Building a superpotential for a Coulomb-plus-square-root potential for charmonium, one function at a time

In the continuum in three dimensions, H = −0.625∇² + V(r), in GeV and GeV⁻¹, for two quarks of mass 1.6, with V(r) = −0.35/r + 0.7√r. Bound the lowest level E with ℓ = 0 and with ℓ = 1 by factorizing H. Errors are relative to the kinetic energy.

Bounds are rounded outwards (lower ones down, upper ones up). Errors come from the printed numbers, unless stated otherwise.

For ℓ = 0 and any φ(r), let A = d/dr − 1/r + φ. On reduced radial functions H = 0.625A†A + L, where L = V + 0.625(φ′ + 2φ/r − φ²), so E ≥ inf L (Barta), as A†A ≥ 0. If the solution of Au = 0 has a finite norm and energy, it gives the upper bound ⟨L⟩. Maximizing inf L is a convex problem. Of 28 candidate terms, each step adds the one that does best and can be rounded and proved in interval arithmetic, with near ties going to the shorter formula. A few of the others, picked by rank, are compared with it, using unrounded and uncertified optima. The tables give each step's bounds, L at a few radii, and the time to round and prove the lower bound. Errors are measured from the middle of the node count's interval.

1. Alone, a constant leaves an error of 34%. Using 1/(5 + r) instead would make it 1.6 times as large, and using e^(−0.2r) instead would make it 1.7 times as large. With φ = 0.7, L = 0.525/r − 0.30625 + 0.7√r ≥ 0.895, tightest at r ≈ 1.3. Here u = r exp(−0.7r).
2. Adding 1/(5 + r) removes 97% of the error. That gain would be 95% as large with r e^(−0.2r), 91% with r e^(−0.04r²) and under 1% with 1/r. With φ = 1.92 − 7.875/(5 + r), L = 2.05/r − 2.304 + 0.7√r − 9.84375/(r(5 + r)) + 18.9/(5 + r) − 33.837890625/(5 + r)² ≥ 1.0153, tightest at r ≈ 0.93 and 3.2. Here u = r (5 + r)^(7.875) exp(−1.92r).
3. Adding r/(1 + r²) removes 81% of the error. That gain would be 91% as large with e^(−2r), 54% with r e^(−4r²) and under 1% with 1/r. With φ = 1.9455 − 8.24/(5 + r) + 0.0574r/(1 + r²), L = 2.081875/r − 2.36560640625 + 0.7√r − 10.3/(r(5 + r)) + 20.03865/(5 + r) + 0.107625/(1 + r²) − 0.139589625r/(1 + r²) − 37.286/(5 + r)² + 0.59122r/((5 + r)(1 + r²)) − 0.073809225r²/(1 + r²)² ≥ 1.01823, tightest at r ≈ 1.2 and 3.1.

A validated node count gives 1.01892683 < E < 1.01892684, with a kinetic energy near 0.360.
step | lower | error | upper | error | L(0.3) | L(0.92) | L(1.7) | L(2.8) | L(5) | time
1 | 0.895 | 34% | 1.045 | 7.2% | 1.827 | 0.936 | 0.915 | 1.053 | 1.364 | 5 ms
2 | 1.0153 | 1.0% | 1.018964 | 0.010% | 1.0831 | 1.0153 | 1.0174 | 1.0156 | 1.0260 | 30 ms
3 | 1.01823 | 0.19% | 1.0189285 | 0.00046% | 1.01833 | 1.01874 | 1.01878 | 1.01840 | 1.02696 | 80 ms

Refitting without one term multiplies the final unrounded error by 280 (a constant), 110 (1/(5 + r)) and 5.3 (r/(1 + r²)). At step 3 the dual optimum (uncertified), the lowest-energy distribution that these terms can't rule out, puts probabilities 0.036, 0.611 and 0.353 at r ≈ 0.303, 1.20 and 3.12. Its ⟨r⟩ ≈ 1.85 and ⟨V⟩ ≈ 0.659 compare with the true 1.84 and 0.659.

For ℓ = 1, L = V + 0.625(φ′ + 4φ/r − φ²).

1. Alone, a constant leaves an error of 24%. Using 1/(10 + r) instead would make it 1.4 times as large, and using e^(−0.1r) instead would make it 1.5 times as large. With φ = 0.8, L = 1.65/r − 0.4 + 0.7√r ≥ 1.36, tightest at r ≈ 2.8. Here u = r² exp(−0.8r).
2. Adding e^(−0.2r) removes 98% of the error. That gain would be 99% as large with r e^(−0.1r). With φ = 1.39 − 1.149e^(−0.2r), L = 3.125/r − 1.2075625 + 0.7√r − 2.8725e^(−0.2r)/r + 2.1400125e^(−0.2r) − 0.825125625e^(−0.4r) ≥ 1.4457, tightest at r ≈ 1.8 and 4.3. Here u = r² exp(−1.39r − 5.745e^(−0.2r)).
3. Adding r e^(−r²) removes 53% of the error. That gain would be 91% as large with r/√(1 + r²). With φ = 1.388 − 1.1484e^(−0.2r) − 0.028r e^(−r²), L = 3.12/r − 1.20409 + 0.7√r − 2.871e^(−0.2r)/r + 2.136024e^(−0.2r) − 0.8242641e^(−0.4r) − 0.0875e^(−r²) + 0.04858r e^(−r²) + 0.035r²e^(−r²) − 0.040194r e^(−r(0.2 + r)) − 0.00049r²e^(−2r²) ≥ 1.44672, tightest at r ≈ 2.2 and 4.1.

A validated node count gives 1.4476350 < E < 1.4476351, with a kinetic energy near 0.369.
step | lower | error | upper | error | L(0.8) | L(1.9) | L(3) | L(4.3) | L(7) | time
1 | 1.36 | 24% | 1.467 | 5.2% | 2.289 | 1.433 | 1.362 | 1.435 | 1.688 | 5 ms
2 | 1.4457 | 0.52% | 1.447657 | 0.0059% | 1.4895 | 1.4458 | 1.4470 | 1.4459 | 1.4672 | 30 ms
3 | 1.44672 | 0.25% | 1.447649 | 0.0038% | 1.45717 | 1.44695 | 1.44718 | 1.44679 | 1.4691 | 70 ms

At step 3 the dual optimum (uncertified), the lowest-energy distribution that these terms can't rule out, puts probabilities 0.07, 0.43 and 0.50 at r ≈ 1.15, 2.21 and 4.12. Its ⟨r⟩ ≈ 3.09 and ⟨V⟩ ≈ 1.08 compare with the true 3.10 and 1.08.

These factorizations alone put the excitation energy between 0.4277 and 0.4295.